Anticommutation bounds for the Kitaev model on a 10-site fragment of the kagome lattice

With Pauli matrices X, Y, Z on 10 sites, H is the sum of
−3XᵢXⱼ on i–j = 2–3, 5–6
−YᵢYⱼ on i–j = 1–2, 3–5, 4–6, 7–8, 9–10
−ZᵢZⱼ on i–j = 1–3, 4–5, 6–7, 8–9
Bound its lowest eigenvalue E₀.

Bounds are rounded outwards (lower ones down, upper ones up). Percentages come from the printed bounds.

The 11 terms alone give E₀ ≥ −2×3 − 9×1 = −15. If strings P anticommute in pairs, (Σ cP)² = Σ c². Split H into such groups, and add up their minima:
  −3X₂X₃ − Y₁Y₂ − Z₁Z₃ ≥ −√11
  −3X₅X₆ − Y₄Y₆ − Z₆Z₇ ≥ −√11
  −Y₃Y₅ − Z₄Z₅ ≥ −√2
  −Y₇Y₈ ≥ −1
  −Y₉Y₁₀ − Z₈Z₉ ≥ −√2
So E₀ ≥ −2×√11 − 2×√2 − 1 ≥ −10.462.

Halving some terms between two groups does better:
  −3X₂X₃ − Y₁Y₂ − Z₁Z₃ ≥ −√11
  −1.5X₅X₆ − Y₃Y₅ − Z₄Z₅ ≥ −√4.25
  −1.5X₅X₆ − Y₄Y₆ − Z₆Z₇ ≥ −√4.25
  −Y₇Y₈ − 0.5Z₈Z₉ ≥ −√1.25
  −Y₉Y₁₀ − 0.5Z₈Z₉ ≥ −√1.25
So E₀ ≥ −√11 − 2×√4.25 − 2×√1.25 ≥ −9.676.

From above, take a stabilizer state with X₂X₃ = X₅X₆ = Y₇Y₈ = Y₉Y₁₀ = +1. The other 7 terms average 0, as each anticommutes with one of these (Y₁Y₂ with X₂X₃, Y₃Y₅ with X₂X₃, Y₄Y₆ with X₅X₆, Z₁Z₃ with X₂X₃, Z₄Z₅ with X₅X₆, Z₆Z₇ with X₅X₆, Z₈Z₉ with Y₇Y₈). So E₀ ≤ −2×3 − 2×1 = −8.

Diagonalization certifies −9.20876 ≤ E₀ ≤ −9.20875. Relative to that upper bound, the groups are 5.1% off and the stabilizer state 13%. A moment bound minimizes ⟨H⟩ requiring only ⟨O†O⟩ ≥ 0, for O in the span of 1 and:
  the 30 single Paulis (11 moments after symmetry): no gain over −15
  the 11 terms, knowing only which anticommute (Lovász): E₀ ≥ −9.636, 4.6% off
  the terms, with their true products (51 moments): E₀ ≥ −9.636, 4.6% off
  + all strings on a site or bond (80 moments): E₀ ≥ −9.636, 4.6% off
  + products of touching terms (127 moments): E₀ ≥ −9.244, 0.38% off
  + products of any two terms (270 moments, 0.2 s): E₀ ≥ −9.20877, <0.001% off

Uncertified means of each type of term:
term | Lovász | last relaxation | a ground state
XX | 0.820 | 0.845 | 0.845
YY | 0.594 | 0.543 | 0.543
ZZ | 0.437 | 0.357 | 0.357